Contact forces on a line: energy bounds for AAB, AAC and AABC with masses 2 : 1 : 4

Particles on a continuous line, at zero total momentum, have H = Σpᵢ²/2mᵢ − Σgᵢⱼ δ(xᵢ − xⱼ), with ħ = 1, masses m_A = 2, m_B = 1 and m_C = 4, and couplings g_AA = −1, g_AB = 2, g_AC = 2 and g_BC = 2. Like particles are bosons. Bound the bottom E of the spectrum of AAB, AAC and AABC, and test its stability.

Bounds given as decimals are rounded outwards (lower ones down, upper ones up), and decimal values of ε down. Percentages come from the printed numbers.

Pairs. If the kinetic energy is shared out as Σaᵢⱼpᵢⱼ², with pᵢⱼ conjugate to xᵢ − xⱼ, each attractive pair contributes at least −g²/4a. With μ the reduced mass, the naive a = 1/[2μ(N − 1)], for N particles, drops the pairs' overall motion, and Hall and Post's a = (mᵢ + mⱼ)/(2μΣm) does not. Their optimized version also mixes spectators' momenta into each pᵢⱼ (particles are numbered alphabetically). Percentages are gaps to the best upper bound, relative to its size.
For AAB, the attractive pairs AB get a = 3/8 and E ≥ 2 × (−8/3) = −16/3 (148%), or a = 9/20 and E ≥ 2 × (−20/9) = −40/9 (107%). With p₁₃ = (p₁ − p₃)/2 − (2/17)p₂, the shares can be a = 0.6541, rounded down, and E ≥ −3.058 (42%).
For AAC, the attractive pairs AC get a = 3/16 and E ≥ 2 × (−16/3) = −32/3 (156%), or a = 9/32 and E ≥ 2 × (−32/9) = −64/9 (71%). With p₁₃ = (p₁ − p₃)/2 − (21/64)p₂, the shares can be a = 0.36408, rounded down, and E ≥ −5.494 (32%).
For AABC, the attractive pairs AB, AC and BC get a = (1/4, 1/8, 5/24) and E ≥ 2 × (−4) + 2 × (−8) − 24/5 = −144/5 (138%), or a = (1/4, 1/4, 25/72) and E ≥ 2 × (−4) + 2 × (−4) − 72/25 = −472/25 (56%). With p₁₃ = (p₁ − p₃)/2 + (1/48)p₂ + (17/192)p₄, p₁₄ = (p₁ − p₄)/2 − (33/118)p₂ − (10/59)p₃ and p₃₄ = (p₃ − p₄)/2 − (37/152)(p₁ + p₂), the shares can be a = (0.3485, 0.2795, 0.3224), rounded down, and E ≥ −16.00 (32%).

Orderings. Cut space into the orderings of the particles, and split each contact's g into shares y and y′ for the two orderings that meet there. In one ordering, give the particles numbers u that step up by y from left to right. Completing the squares |∂ᵢΨ + 2mᵢuᵢΨ|², with Σmu shifted to 0, absorbs those shares and leaves the energy ε = −2[Σmu² − (Σmu)²/Σm], so E ≥ min ε. One choice is y = g/2. Another is Barta's, 2mᵢuᵢ = −∂ᵢ ln ψ for ψ = exp(−Σκᵢⱼ|xᵢ − xⱼ|) with κ = μg, and then ε is ψ's local energy. Mirror images are counted together.
For AAB, κ = −1 (AA) and 4/3 (AB).
ordering | ε for y = g/2 | 2mu from ψ | its ε
AAB | −7/5 | −1/3, −7/3, 8/3 | −89/18
ABA | −8 | −1/3, 0, 1/3 | −1/18
Halving is limited by ABA, where u = (0, 1, 2) and E ≥ −2[9 − 5²/5] = −8 (272%). Barta's choice is limited by AAB, and gives E ≥ −89/18 (130%).
For AAC, κ = −1 (AA) and 8/3 (AC).
ordering | ε for y = g/2 | 2mu from ψ | its ε
AAC | −11/4 | −5/3, −11/3, 16/3 | −137/18
ACA | −8 | −5/3, 0, 5/3 | −25/18
Halving is limited by ACA, where u = (0, 1, 2) and E ≥ −2[12 − 8²/8] = −8 (92%). Barta's choice is limited by AAC, and gives E ≥ −137/18 (83%).
For AABC, κ = −1 (AA), 4/3 (AB), 8/3 (AC) and 8/5 (BC).
ordering | ε for y = g/2 | 2mu from ψ | its ε
AABC | −115/9 | −3, −5, 16/15, 104/15 | −1357/90
AACB | −55/9 | −3, −5, 56/15, 64/15 | −1741/90
ABAC | −232/9 | −3, −8/5, −7/3, 104/15 | −109/10
ABCA | −20 | −3, −8/5, 8/5, 3 | −61/10
ACAB | −136/9 | −3, −8/5, 1/3, 64/15 | −117/10
BAAC | −5 | −64/15, −1/3, −7/3, 104/15 | −33/2
Halving is limited by ABAC, where u = (0, 1, 2, 3) and E ≥ −2[45 − 17²/9] = −232/9 (113%). Barta's choice is limited by AACB, and gives E ≥ −1741/90 (60%).

Best shares. Maximizing min ε, with y + y′ ≥ g at each contact, is a convex problem, whose solution is rounded here. The last column compares its multipliers with the orderings' probabilities in the best one-term trial state, each rounded so that they add up to 1. For AAB:
ordering | y | ε | probability
AAB | −0.47, 1.42 | −2.689 | 0.710 / 0.511
ABA | 0.58, 0.58 | −2.692 | 0.290 / 0.489
So E ≥ −2.692, and with six decimals in y, E ≥ −2.690 (25%, 0.05 s).
For AAC:
ordering | y | ε | probability
AAC | −0.5, 1.25 | −4.500 | 0.600 / 0.478
ACA | 0.75, 0.75 | −4.500 | 0.400 / 0.522
So E ≥ −4.500 (8.0%, <0.01 s).
For AABC:
ordering | y | ε | probability
AABC | −0.5, 1.35, 0.62 | −12.44 | 0.106 / 0.093
AACB | −0.5, 1.38, 1.38 | −12.34 | 0.204 / 0.163
ABAC | 0.2, 0.65, 1.1 | −12.49 | 0.124 / 0.134
ABCA | 0.42, 1, 0.9 | −12.39 | 0.191 / 0.247
ACAB | 0.72, 0.62, 1.58 | −12.41 | 0.230 / 0.235
BAAC | 1.8, −0.5, 1.28 | −12.33 | 0.145 / 0.128
So E ≥ −12.49, and with six decimals in y, E ≥ −12.39 (2.5%, 0.03 s).

Upper bounds. The state exp(−Σ c × gap between neighbours) is continuous if each rate c depends only on the two groups that the gap separates, and an ordering then has weight Π1/c, as does its mirror image.
For AAB, ψ has c = 1/3 (A|AB) and 8/3 (B|AA), and the weighted mean of its ε gives E ≤ −31/30. Rates (1.2, 2.3) give −2.043, and a sum of six such terms gives −2.150 (0.2 s).
For AAC, ψ has c = 5/3 (A|AC) and 16/3 (C|AA), and the weighted mean of its ε gives E ≤ −295/78. Rates (2.2, 4.8) give −4.103, and a sum of six such terms gives −4.168 (0.3 s).
For AABC, ψ has c = 3 (A|ABC), 64/15 (B|AAC), 104/15 (C|AAB), 8 (AA|BC) and 23/5 (AB|AC), and the weighted mean of its ε gives E ≤ −11.52. Rates (3.7, 3.9, 6.8, 7.5, 5.2) give −11.98, and a sum of six such terms gives −12.09 (1.7 s).

Result. The same method bounds the fragments, whose energies are the break-up thresholds. For AAB, −2.690 ≤ E ≤ −2.150. The thresholds obey E(AB) ≥ −4/3 and E(AA) ≥ 0, so AAB is stable by at least 0.81. For AAC, −4.500 ≤ E ≤ −4.168. The thresholds obey E(AC) ≥ −8/3 and E(AA) ≥ 0, so AAC is stable by at least 1.5. For AABC, −12.39 ≤ E ≤ −12.09. The thresholds obey E(ABC) ≥ −7.41, E(AAC) ≥ −4.50, E(AC) + E(AB) ≥ −4.00 and E(AAB) ≥ −2.69, and the rest are no lower than the last, so AABC is stable by at least 4.6.